Ground state of a quantum graph with one independent loop and six Dirichlet ends

The wires are AB, AC, CD, CE, DF, EG, FG, AO, CO, DO, EO, FO, GO of length 1. On each, the Hamiltonian is −d²/dx². At an end marked O, ψ = 0. At the vertices A to G, ψ is continuous and its outgoing slopes add up to zero. Bound the lowest level λ₁.

Bounds are rounded outwards (lower ones down, upper ones up), and the tabulated energies are rounded up. Gaps come from the printed bounds.

The total length is 13, and cutting AB would isolate a part from O, so rearrangement onto an interval with one free end gives λ₁ ≥ π²/676 ≥ 0.0146.

The torsion function w solves −w″ = 1. Its vertex values, named after the vertices, obey Σ(own − neighbour's)/ℓ = Σℓ/2, summed over a vertex's wires, of lengths ℓ:

6A − 2B − 2C = 3
−2A + 2B = 1
−A + 4C − D − E = 2
−2C + 6D − 2F = 3
−2C + 6E − 2G = 3
−2D + 6F − 2G = 3
−2E − 2F + 6G = 3

So (A, B, C, D, E, F, G) = (34, 43, 32, 29, 29, 28, 28)/18.

wire | ℓ | w, with x from the first end | maximum | ∫w | ∫w²
AB | 1 | 17/9 + x − x²/2 | 43/18 at B | 20/9 | 4.9605
AC | 1 | 17/9 + 7x/18 − x²/2 | 1.965 at x = 7/18 | 23/12 | 3.6760
CD | 1 | 16/9 + x/3 − x²/2 | 11/6 at x = 1/3 | 16/9 | 3.1642
CE | 1 | 16/9 + x/3 − x²/2 | 11/6 at x = 1/3 | 16/9 | 3.1642
DF | 1 | 29/18 + 4x/9 − x²/2 | 1.710 at x = 4/9 | 5/3 | 2.7794
EG | 1 | 29/18 + 4x/9 − x²/2 | 1.710 at x = 4/9 | 5/3 | 2.7794
FG | 1 | 14/9 + x/2 − x²/2 | 1.681 at x = 1/2 | 59/36 | 2.6873
AO | 1 | 17/9 − 25x/18 − x²/2 | 17/9 at A | 37/36 | 1.3550
CO | 1 | 16/9 − 23x/18 − x²/2 | 16/9 at C | 35/36 | 1.2100
DO | 1 | 29/18 − 10x/9 − x²/2 | 29/18 at D | 8/9 | 1.0078
EO | 1 | 29/18 − 10x/9 − x²/2 | 29/18 at E | 8/9 | 1.0078
FO | 1 | 14/9 − 19x/18 − x²/2 | 14/9 at F | 31/36 | 0.9445
GO | 1 | 14/9 − 19x/18 − x²/2 | 14/9 at G | 31/36 | 0.9445

For a positive function, the least value of −w″/w is a lower bound (Barta), so λ₁ ≥ 1/max w ≥ 0.4186. As a trial state, w gives λ₁ ≤ ∫w/∫w² ≈ 18.167/29.681, at most 0.6121.

Grounding one more vertex (ψ = 0 there) gives a lowest level of at most λ₂. The new torsion function peaks at 25/16 for A, 13/8 for B, 3/2 for C, 2.118 for D, 2.118 for E, 2.261 for F and 2.261 for G. With C grounded it has A = 1, B = 3/2, D = 9/10, E = 9/10, F = 6/5, G = 6/5 and peaks at B, so Barta gives λ₂ ≥ 0.666.

With more digits, the energy of w is 18.1667/29.6809 ≈ 0.61207, and its variance is 13/29.6809 − 0.61207² ≈ 0.0634. Temple's bound is 0.61207 − 0.0634/(0.666 − 0.61207), which leaves nothing. Each further step solves −v″ = w and replaces w by v. The table gives its energy and variance, and Temple's bound both with λ₂ ≥ 0.666 and with λ₂ ≥ 0.958, which an exact count of levels proves.

step | upper | variance | lower, with 0.666 | with 0.958 | smaller gap/upper | time so far
1 | 0.6121 | 0.0634 | no bound | 0.4288 | 30% | <1 ms
2 | 0.5992 | 0.00224 | 0.5656 | 0.5929 | 1.1% | 2 ms
3 | 0.59555 | 0.000823 | 0.5838 | 0.5932 | 0.39% | 4 ms
4 | 0.59415 | 0.000318 | 0.58972 | 0.59327 | 0.15% | 5 ms

With the bound on λ₂ at 1.61 times the last energy, this converges slowly. On a wire of length ℓ, a solution of energy k² is fixed by its end values, which allows an exact count. The number of levels below k² is Σ⌊kℓ/π⌋ plus the number of negative Gaussian pivots of the vertex matrix with diagonal Σ cot kℓ and off-diagonals −1/sin kℓ.

Here every kℓ is below π, so only the pivots count.

k | pivots, A to G | count
0.7702 | 3.09, 0.364, 2.23, 2.17, 1.78, 1.93, 0.0018 | 0
0.7703 | 3.09, 0.364, 2.23, 2.17, 1.77, 1.93, −0.0023 | 1

The count alone gives 0.59320 ≤ λ₁ ≤ 0.59337. The iteration's best lower bound is sharper, so in all 0.59327 ≤ λ₁ ≤ 0.59337.